Exactly solvable pieces for the SU(4) Heisenberg model on the Shastry–Sutherland lattice, J = (1, 1)

SU(4) spins, each with four colours, sit on the infinite Shastry–Sutherland lattice (a square lattice with orthogonal diagonal dimers, equivalent to the tiling 3².4.3.4). Its 2D cell has four sites (A1 to A4), and A2(−1,0) is A2 shifted by (−1,0) cells. Each cell's ten bonds form two symmetry classes:
class 1, J₁ = 1: A1–A2, A1–A2(−1,0), A1–A3, A1–A3(0,1), A2–A4, A2–A4(0,1), A3–A4, A3–A4(−1,0) (making a connected net)
class 2, J₂ = 1: A1–A4(−1,1), A2–A3 (making dimers)
H = Σ J Pᵢⱼ counts each bond once, and Pᵢⱼ swaps two sites' colours. Bound the ground-state energy per site, e.

Decimal bounds are rounded outwards (lower ones down, upper ones up). Gaps and percentages come from the printed numbers.

Let pₖ be the mean of ⟨P⟩ over class k. The classes have 2 and 1/2 bonds per site, so e = 2p₁ + (1/2)p₂. An operator inequality on a small piece, averaged over its symmetry copies, constrains p₁ and p₂ in any state. Minimizing e under such constraints gives a lower bound. A piece's sites are numbered as listed. The sum C of all swaps within a set equals Σ (column − row) over the boxes of its Young diagram, which has at most four rows, and subsets' diagrams combine by the Littlewood–Richardson rule. Diagrams are given by row lengths, in the order of the C terms.

Single bonds allow −1 ≤ p₁, p₂ ≤ 1, so e ≥ −5/2, with the optimum p = (−1, −1).

Stars.
(a) On the five-arm star {A1, A2, A3, A2(−1,0), A3(0,1), A4(−1,1)}, P₁₂+P₁₃+P₁₄+P₁₅+P₁₆ = C(1…6) − C(2…6) has minimum −3, at [2,2,1,1] [2,2,1] (C = −5, −2) and [3,1³] [3,1,1] (C = −3, 0), and next −2, for example at [3,2,1] [3,2] (C = 0, 2). Its bonds 1–2, 1–3, 1–4, 1–5 (class 1) and 1–6 (class 2) give 4p₁ + p₂ ≥ −3, which the last optimum's −5 violates.
By (a), e = (1/2)(4p₁ + p₂) ≥ −3/2, now at p = (−1/2, −1).

Simplices gain nothing, as p = (−1/2, −1) still satisfies the one inequality kept for these pieces: 2p₁ + p₂ ≥ −3, from equal weights on the triangle {A1, A2, A3}.

Complete multipartite pieces gain nothing, as p = (−1/2, −1) still satisfies the one inequality kept for these pieces: 4p₁ ≥ −4, from equal weights on the square {A1, A4, A2, A3} (opposite corners first).

Pieces with weighted inner bonds gain nothing, as p = (−1/2, −1) still satisfies all 28 inequalities kept for these pieces, which aren't listed here.

Trial states give upper bounds.
A group of n sites, antisymmetrized in n colours, has P = −1 inside. Between groups of n and m sites with s colours in common, ⟨P⟩ = s/(nm).
Colour {A1, A3(0,1), A4(−1,1)} with 1,2,3, {A2, A3, A4} with 1,2,4, {A1(0,1), A2(−1,1), A4(−1,2)} with 1,2,4 and {A1(0,2), A2(0,2), A3(0,2)} with 1,2,3, and repeat by (1,0) and (0,3). Then p₁ = (8 × (−1) + 12 × 2/9 + 4 × 1/3)/24 = −1/6 and p₂ = (4 × (−1) + 2 × 2/9)/6 = −16/27, so e ≤ −17/27 < −0.6296.
Colour {A1, A2, A3, A4} with 1,2,3,4, and repeat in every cell. Then p₁ = (4 × (−1) + 4 × 1/4)/8 = −3/8 and p₂ = (−1 + 1/4)/2 = −3/8, so e ≤ −15/16 = −0.9375.
Random colours have e = 5/8, and the second state gains 25/16 on that.

Each row keeps the pieces above it, except in the last column. Gaps run from the exact fractions above to the −15/16 of the second state, relative to that gain.
pieces added | inequalities kept for these pieces (the strongest for each left side) | e ≥ | gap | e ≥ from these and single bonds
single bonds | 4 | −2.5000 | 100% | −2.5000
stars | 5 | −1.5000 | 36% | −1.5000
simplices | 1 | −1.5000 | 36% | −2.5000
complete multipartite pieces | 1 | −1.5000 | 36% | −2.5000
pieces with weighted inner bonds | 28 | −1.5000 | 36% | −2.5000
Of the inequalities kept in all rows together, 32 aren't printed above, as no bound in the table needs them.

So −1.5000 ≤ e ≤ −0.9375. With e ≤ −15/16, single bonds and the lettered inequalities force p₁ ≤ −0.218. Separable pairs have p₁ ≥ 0, so there are entangled bonds in class 1.

Varying J₂ alone also uses:
  4p₁ ≥ −3, from equal weights on the four-arm star {A1, A2, A3, A2(−1,0), A3(0,1)}
The bound is then a broken line:
J₂ | optimal p | e ≥
0 to 1 | (−3/4, 0) | −3/2
1 to 2 | (−1/2, −1) | −1 − (1/2)J₂